Temple and Schur bounds for Mn₄ as a three-armed star

All 4 sites are Mn³⁺ (s = 2). H = Σ J Sᵢ·Sⱼ over 3 bonds (model values, cm⁻¹):
J = 12 on 1–2
J = 8 on 1–3
J = −4 on 1–4
Bound E(S), the lowest energy of total spin S, and find the ground state's spin.

Bounds are rounded outwards (lower ones down, upper ones up), and the squared elements w and the terms of Schur's sum are rounded up. Errors and differences come from the printed numbers.

With S(…) summing spins, H is H₀ = 8 S₁·S(2,3) plus V = 4 S₁·S₂ − 4 S₁·S₄. If S(2,3) and S(1,2,3) have spins a and b, H₀ has Kambe's levels ε = −4 a(a+1) + 4 b(b+1) − 24. Piece by piece,
  4 S₁·S₂ ≥ −4×2×(2 + 1) = −24
  −4 S₁·S₄ ≥ −4×2×2 = −16
So V ≥ −24 − 16 = −40.

By Weyl, a sector's nth level is at least its nth ε − 40; ρ is this bound for n = 2. Its first Kambe state has ⟨H⟩ = η ≥ E, where each bond of V adds J × projection factors × the dot product of the groups it joins. V's squared elements w to other states follow from 6j symbols, and only nonzero ones are listed. Temple gives E ≥ η − Σw/(ρ − η) if η < ρ. The Schur complement gives E ≥ L if L < ρ and Σ w/(ε − 40 − L) ≤ η − L.

S = 0, 5 multiplets: (a, b) = (4, 2) at ε = −80, (3, 2) at −48, (2, 2) at −24, (1, 2) at −8, …
  η = −80 + 4×(1/2)×(−10) − 4×(−2/3)×(−6) = −116, and ρ = −88.
  To (3, 2) at −48: w = 4²×9/7 < 20.58
  Temple: E ≥ −116 − 20.58/28 ≥ −116.735.
  Schur: L = −116.717 works, as 20.58/28.717 ≤ 0.7167 ≤ 0.717.

S = 1, 12 multiplets: (a, b) = (4, 2) at ε = −80, (3, 1) at −64, (4, 3) at −56, (3, 2) at −48, …
  η = −80 + 4×(1/2)×(−10) − 4×(−2/3)×(−5) = −340/3, between −113.33334 and −113.33333, and ρ = −104.
  To (4, 3) at −56: w = 4²×20/9 < 35.556
  To (3, 2) at −48: w = 4²×9/7 < 20.572
  Temple: E ≥ −113.33334 − 56.128/9.33333 ≥ −119.348.
  Schur: L = −115.862 works, as 35.556/19.862 + 20.572/27.862 ≤ 1.79016 + 0.73836 = 2.52852 ≤ 2.52866.

S = 2, 16 multiplets: (a, b) = (4, 2) at ε = −80, (3, 1) at −64, (4, 3) at −56, (2, 0) at −48, …
  η = −80 + 4×(1/2)×(−10) − 4×(−2/3)×(−3) = −108, and ρ = −104.
  To (4, 3) at −56: w = 4²×40/7 < 91.43
  To (3, 2) at −48: w = 4²×9/7 < 20.58
  Temple: E ≥ −108 − 112.01/4 ≥ −136.003, worse than Weyl's −120.
  Schur: L = −113.902 works, as 91.43/17.902 + 20.58/25.902 ≤ 5.1073 + 0.7946 = 5.9019 ≤ 5.902.

S = 3, 17 multiplets: (a, b) = (4, 2) at ε = −80, (3, 1) at −64, (4, 3) at −56, (3, 2) at −48, …
  η = −80 + 4×(1/2)×(−10) + 0 = −100, and ρ = −104.
  To (4, 3) at −56: w = 4²×60/7 < 137.143
  To (3, 2) at −48: w = 4²×9/7 < 20.5715
  Temple fails, as η ≥ ρ.
  Schur: L = −110.425 works, as 137.143/14.425 + 20.5715/22.425 ≤ 9.507314 + 0.917347 = 10.424661 ≤ 10.425.

Diagonalization certifies −116.36937 ≤ E(0) ≤ −116.36936. Errors from that upper end, relative to η − E ≈ −116 + 116.36936 = 0.36936, with Schur and Ritz keeping the lowest Kambe states exactly:
  Weyl: ≥ −120 (983%)
  Temple: ≥ −116.735 (99.0%)
  1 state: ≥ −116.717 (94%), ≤ −116 (100%)
  2 states: ≥ −116.3733 (1.1%), ≤ −116.3649 (1.2%)
  3 states: ≥ −116.36941 (0.014%), ≤ −116.36932 (0.011%)
Second-order perturbation theory, −116 − 20.58/32 ≈ −116.643, is too low by 74% of η − E.

For other spins Weyl gives E(4) ≥ −120 from (4, 2), E(5) ≥ −96 from (4, 3), E(6) ≥ −64 from (4, 4), and no less for the rest. Schur improves that to E(4) ≥ −104.87. So S = 0 is lowest, by between −115.862 + 116.36936 = 0.50736 and −113.33333 + 116.36937 = 3.03604 cm⁻¹.